Ground state of 6 logarithmic charges on the half-line x > −3 beside 2 fixed charges

6 classical unit charges move on the half-line x > −3, with the pair energy −ln|x − x′|. Each also has the energy U(x) = (1/2)x − 2 ln|x + 3| − 5 ln|x|, from a uniform field, a charge 2 fixed at −3 and a charge 5 fixed at 0. Find the lowest energy E₀, and how many charges lie on each side of 0.

Bounds, including the cost of any other n, are rounded outwards (lower ones down, upper ones up). Gaps come from the printed bounds.

With the order fixed, and the number n of charges left of 0, every term is convex, so the energy lies above its tangent plane and a stationary point is that sector's minimum. Following Stieltjes, let y = Π(x − x_i). The force on x_i from the other mobile charges is y″/(2y′), and must equal U′ = 1/2 − 2/(x + 3) − 5/x. So (x² + 3x)y″ + (−x² + 11x + 30)y′ vanishes at all 6 zeros of y, and is a multiple of y. The leading power fixes the factor as −6x + λ, with λ still free.

Moving −6xy to the left leaves a tridiagonal eigenvalue problem for λ:
1 ↦ 6x
x ↦ 5x² + 11x + 30
x² ↦ 4x³ + 24x² + 66x
x³ ↦ 3x⁴ + 39x³ + 108x²
x⁴ ↦ 2x⁵ + 56x⁴ + 156x³
x⁵ ↦ x⁶ + 75x⁵ + 210x⁴
x⁶ ↦ 96x⁶ + 270x⁵
The leading minors of λ minus this matrix, by the three-term recursion, are
λ
λ² − 11λ − 180
λ³ − 35λ² − 246λ + 4320
λ⁴ − 74λ³ + 687λ² + 18666λ − 90720
λ⁵ − 130λ⁴ + 4363λ³ − 3426λ² − 1020888λ + 3058560
λ⁶ − 205λ⁵ + 13693λ⁴ − 299571λ³ − 1052478λ² + 71785440λ − 191289600
λ⁷ − 301λ⁶ + 33103λ⁵ − 1578999λ⁴ + 26528328λ³ + 173748348λ² − 6807052080λ + 17537990400

The last has 7 real roots. Each gives a y with a different n, as isolating its zeros in interval arithmetic shows, so every sector is covered. Σx and E use the unrounded zeros.
λ | Σx | zeros | n | E, at least
−13.757 | 109.757 | 6.024, 9.761, 14.109, 19.341, 25.861, 34.661 | 0 | −98.879265
2.862 | 93.138 | −2.319, 7.843, 12.407, 17.737, 24.315, 33.155 | 1 | −96.3709
20.61 | 75.39 | −2.528, −1.888, 10.155, 15.77, 22.48, 31.402 | 2 | −89.5152
39.794 | 56.206 | −2.641, −2.171, −1.545, 13.102, 20.181, 29.28 | 3 | −78.3326
60.62 | 35.38 | −2.714, −2.342, −1.859, −1.276, 16.996, 26.574 | 4 | −62.6935
83.215 | 12.785 | −2.765, −2.459, −2.064, −1.595, −1.066, 22.734 | 5 | −42.3710
107.655 | −11.655 | −2.802, −2.546, −2.213, −1.817, −1.375, −0.901 | 6 | −17.0213
Each sector attains its E, so −98.879265 ≤ E₀ ≤ −98.879264, with n = 0. Any other n costs at least 2.5 more. For n = 0, y ≈ x⁶ − 109.8x⁵ + 4736x⁴ − 102400x³ + 1166000x² − 6595000x + 14380000.

Cluster bounds, for comparison. Averaging over all subsets of m charges, E is 30/(m(m − 1)) times the mean energy of a subset in the weaker field tU, with t = (m − 1)/5. The same equation gives a subset's minimum. The last column is the gap per pair, relative to the unit coupling.
m | t | best positions | minimum | factor | lower bound | gap
2 | 1/5 | 8.561, 28.014 | −7.14325 | 15 | −107.149 | 55%
3 | 2/5 | 7.328, 16.582, 30.962 | −20.61251 | 5 | −103.063 | 28%
4 | 3/5 | 6.697, 12.824, 20.982, 32.664 | −40.41389 | 5/2 | −101.035 | 14%
5 | 4/5 | 6.301, 10.922, 16.593, 23.831, 33.815 | −66.51063 | 3/2 | −99.766 | 5.9%